Classical spins with Kitaev and single-ion terms on the honeycomb lattice, with J₁, K₁, J₂ and A

The infinite honeycomb lattice consists of the integer points (x, y) with x − y not divisible by 3, with metric R² = x² + xy + y². Each site has a classical unit vector S in three dimensions, and each pair of class 1 has the energy J₁ S·S′ + K₁ S_γS′_γ and each pair of class 2 has the energy J₂ S·S′. For the separation (x, y) from S to S′, n is the shortest integer vector along (x + y, −x, −y), and γ is the axis on which n vanishes. Each site adds A(S_x + S_y + S_z)².

class | R² | example | pairs per site
1 | 1 | (1,0) to (0,1) | 3/2
2 | 3 | (2,0) to (0,1) | 3

Bound the ground-state energy per site, E₀, for (J₁, K₁, J₂, A) = (1, −3, 2, 1), (−4, −2, 2, 1), (−4, −6, 2, 1) and (−3, −4, 3, 2).

Lower bounds given as decimals are rounded down. Gaps come from the printed bounds.

The Luttinger–Tisza method relaxes |S| = 1 on every site to ⟨|S|²⟩ = 1 on average. The energy is then a quadratic form in Fourier modes, so E₀ ≥ min λ(k), where λ is the lowest eigenvalue of Λ = ½ Σ M e^(ik·r), summed over the separations r from one sublattice to another, with M the matrix of a bond S·MS′ (and twice the single-ion matrix at r = 0). Here k·r = ux + vy, and the sublattices are those of (0,1) and (1,0). The nonzero upper entries are
Λ(1x,1x) = Λ(1y,1y) = Λ(1z,1z) = Λ(2x,2x) = Λ(2y,2y) = Λ(2z,2z) = J₂(cos(2u−v) + cos(u+v) + cos(u−2v)) + A
Λ(1x,1y) = Λ(1x,1z) = Λ(1y,1z) = Λ(2x,2y) = Λ(2x,2z) = Λ(2y,2z) = A
Λ(1x,2x) = (1/2)J₁(e^(i(u−v)) + e^(iv) + e^(−iu)) + (1/2)K₁ e^(i(u−v))
Λ(1y,2y) = (1/2)J₁(e^(i(u−v)) + e^(iv) + e^(−iu)) + (1/2)K₁ e^(iv)
Λ(1z,2z) = (1/2)J₁(e^(i(u−v)) + e^(iv) + e^(−iu)) + (1/2)K₁ e^(−iu)

Symmetric points of the zone, with some exact eigenvalues, are:
k₁ = (0°, 0°): (6J₂ − 3J₁ − K₁)/2 (×2), (3J₁ + K₁ + 6J₂)/2 (×2), (6J₂ + 6A − 3J₁ − K₁)/2, (3J₁ + K₁ + 6J₂ + 6A)/2
k₂ = (120°, 0°): (−K₁ − 3J₂)/2, (K₁ − 3J₂)/2, and four more
k₃ = (120°, 60°): (−J₁ − K₁ − 2J₂)/2, (J₁ + K₁ − 2J₂)/2, and four more

For (1, −3, 2, 1), the largest singular value of M is 2 in class 1 and 2 in class 2, and the single-ion term is at least 0, so term by term E₀ ≥ −(3/2)·2 − 3·2 = −9.
In floating point, λ = 6, −9/2, −3.4495 at the symmetric points. The least found is −9/2, at k₂. A grid of N steps along each reciprocal period misses at most B(2π/N)²/8, where B sums bounds on Λ's second derivatives in those phases. With B = 82/9, the grids N = 8, 64, 8192 (refined only where needed, in interval arithmetic) have the least λ = −4.3154, −4.4965, −4.5000, and so prove E₀ ≥ −5.02, −4.5075, −4.5001.
Coplanar spins with periods (3,0), (0,3), pointing along [1,−1,0] at (1,0); [1,0,−1] at (0,1); [−1,1,0] at (2,0); [−1,0,1] at (0,2); [0,1,−1] at (2,1); [0,−1,1] at (1,2), have energies per site, coupling by coupling, of (0, −3/2, −3, 0) and E = −9/2. So −4.5001 ≤ E₀ ≤ −9/2. Relative to the size of the upper bound, the gaps were 100% (terms) and 0.0022% (Luttinger–Tisza, all from the grid and rounding).

For (−4, −2, 2, 1), the largest singular value of M is 6 in class 1 and 2 in class 2, and the single-ion term is at least 0, so term by term E₀ ≥ −(3/2)·6 − 3·2 = −15.
Here λ = −1, −4, −5 at the symmetric points. The least found is −5, at k₃. With B = 104/9, the grids N = 8, 64, 8192 each have the least λ = −5, and so prove E₀ ≥ −5.90, −5.014, −5.0001, in 0.2 s.
Collinear spins with periods (1,1), (3,−3), pointing along [0,−1,1] at (1,0), (2,0); [0,1,−1] at (0,1), (0,2), have energies (−2, −1, −2, 0) and E = −5. So −5.0001 ≤ E₀ ≤ −5. The gaps were 200% (terms) and 0.0020% (Luttinger–Tisza, all from the grid and rounding).

For (−4, −6, 2, 1), the largest singular value of M is 10 in class 1 and 2 in class 2, and the single-ion term is at least 0, so term by term E₀ ≥ −(3/2)·10 − 3·2 = −21.
Here λ = −3, −6, −7 at the symmetric points. The least found is −7, at k₃. With B = 40/3, the grids N = 8, 64, 8192 each have the least λ = −7, and so prove E₀ ≥ −8.1, −7.017, −7.0001, in 0.1 s.
Collinear spins with periods (1,1), (3,−3), pointing along [0,−1,1] at (1,0), (2,0); [0,1,−1] at (0,1), (0,2), have energies (−2, −3, −2, 0) and E = −7. So −7.0001 ≤ E₀ ≤ −7. The gaps were 200% (terms) and 0.0014% (Luttinger–Tisza, all from the grid and rounding).

For (−3, −4, 3, 2), the largest singular value of M is 7 in class 1 and 3 in class 2, and the single-ion term is at least 0, so term by term E₀ ≥ −(3/2)·7 − 3·3 = −39/2.
Here λ = 5/2, −13/2, −13/2 at the symmetric points. The least found is −6.6668, at k = (95.6°, −24.4°). With B = 142/9, the grids N = 8, 64, 8192 have the least λ = −6.6257, −6.6653, −6.66676, and so prove E₀ ≥ −7.9, −6.685, −6.6668, in 0.2 s. The eigenvector there is elliptical, with axis ratio 0.21 on the first sublattice.
Collinear spins with periods (1,1), (3,−3), pointing along [0,1,−1] at (1,0), (2,0); [0,−1,1] at (0,1), (0,2), have energies (−3/2, −2, −3, 0) and E = −13/2. So −6.6668 ≤ E₀ ≤ −13/2. The gaps were 200% (terms) and 2.6% (Luttinger–Tisza).